Two electrons in LiH₄⁵⁺, with neighbouring nuclei 0.6 bohr apart

Nuclei of charges 1, 1, 3, 1 and 1 are fixed in that order on a line, 0.6 bohr apart. In atomic units and in the continuum, an electron has h = −∇²/2 − Σ Zₖ/rₖ. Bound the lowest level E of H = h₁ + h₂ + 1/r₁₂.

Final and intermediate bounds are rounded outwards (lower ones down, upper ones up). Gaps come from the printed bounds.

1. The united atom. Sharing the kinetic energy and the repulsion as 1/7, 1/7, 3/7, 1/7, 1/7 makes H an average of ions of charge 7. Their bare ground state has ⟨r₁₂⟩ = 5/16, so Bazley's projection gives E ≥ −49 + min(16/5, 147/8) = −45.8.

2. The two lowest levels e₁ and e₂ of h. With K = (κ² − ∇²)/2, each 1/rₖ is K/κ on e^(−κrₖ) and at most K/(2κ) on its K-orthogonal complement (Coulomb Sturmians). In K's inner product their normalized overlap is S = (1 + κd)e^(−κd) at distance d. So h's nth level is at least −κ²/2 if Σ Zₖ + λₙ ≤ 2κ, where λₙ is the nth largest eigenvalue of SₖₗZₗ.
At κ = 5.07, S is at most 0.1930 (d = 0.6), 0.0162 (d = 1.2), 0.0012 (d = 1.8) and 0.0001 (d = 2.4), and λ₁ is at most the largest row sum with the weights 0.049, 0.28, 1, 0.28, 0.049:
nuclei 1 and 5: 1 + (0.28·0.1930 + 3·0.0162 + 0.28·0.0012 + 0.049·0.0001)/0.049 ≤ 3.102
nuclei 2 and 4: 1 + (3.049·0.1930 + 0.28·0.0162 + 0.049·0.0012)/0.28 ≤ 3.119
nucleus 3: 3 + 0.56·0.1930 + 0.098·0.0162 ≤ 3.110
As 7 + 3.119 ≤ 2·5.07, e₁ ≥ −5.07²/2 ≥ −12.86.
At κ = 4.17, S, rounded up by less than 0.001, is 0.287, 0.041, 0.005 and 0.001, and by interlacing λ₂ is at most the largest absolute row sum after removing nucleus 3:
nuclei 1 and 5: 1 + 0.287 + 0.005 + 0.001 = 1.293
nuclei 2 and 4: 1 + 0.287 + 0.041 + 0.005 = 1.333
As 7 + 1.333 ≤ 2·4.17, e₂ ≥ −8.70. Without repulsion, E ≥ −2·12.86 = −25.72.

3. Projecting on the unknown orbital. With Δ = e₂ − e₁, the dipole sum rule limits each coordinate's variance in h's ground state to 1/(2Δ), so ⟨r₁₂⟩ ≤ √(3/Δ) for two electrons in it. Bazley's bound 2e₁ + min(√(Δ/3), Δ) rises with both levels, so their lower bounds may stand in.
E ≥ −2·12.86 + min(√(4.16/3), 4.16) ≥ −24.55.

4. A trial state. Put both electrons in e^(−s) at nucleus 3, with s = 3r. Its kinetic energy is (1/2)·3², its self-repulsion is (5/8)·3, and its potential is 3·v(s), with v = 1/s − (1/s + 1)e^(−2s).
Charge 3 at the centre: v = 1.
Charge 2 at distance 0.6: s = 1.8 and v ≥ 0.51305.
Charge 2 at distance 1.2: s = 3.6 and v ≥ 0.27682.
So E ≤ 3² − 6·(3 + 2·0.51305 + 2·0.27682) + (5/8)·3 ≤ −16.60.

Result: −24.55 ≤ E ≤ −16.60. Relative to the trial state's total binding, 16.60, the gaps are 176% (united atom), 54.9% (no repulsion) and 47.9% (sum rule). A Gaussian basis gives e₁ ≈ −9.37 and e₂ ≈ −5.53 (uncertified), with which step 3 would give −17.61.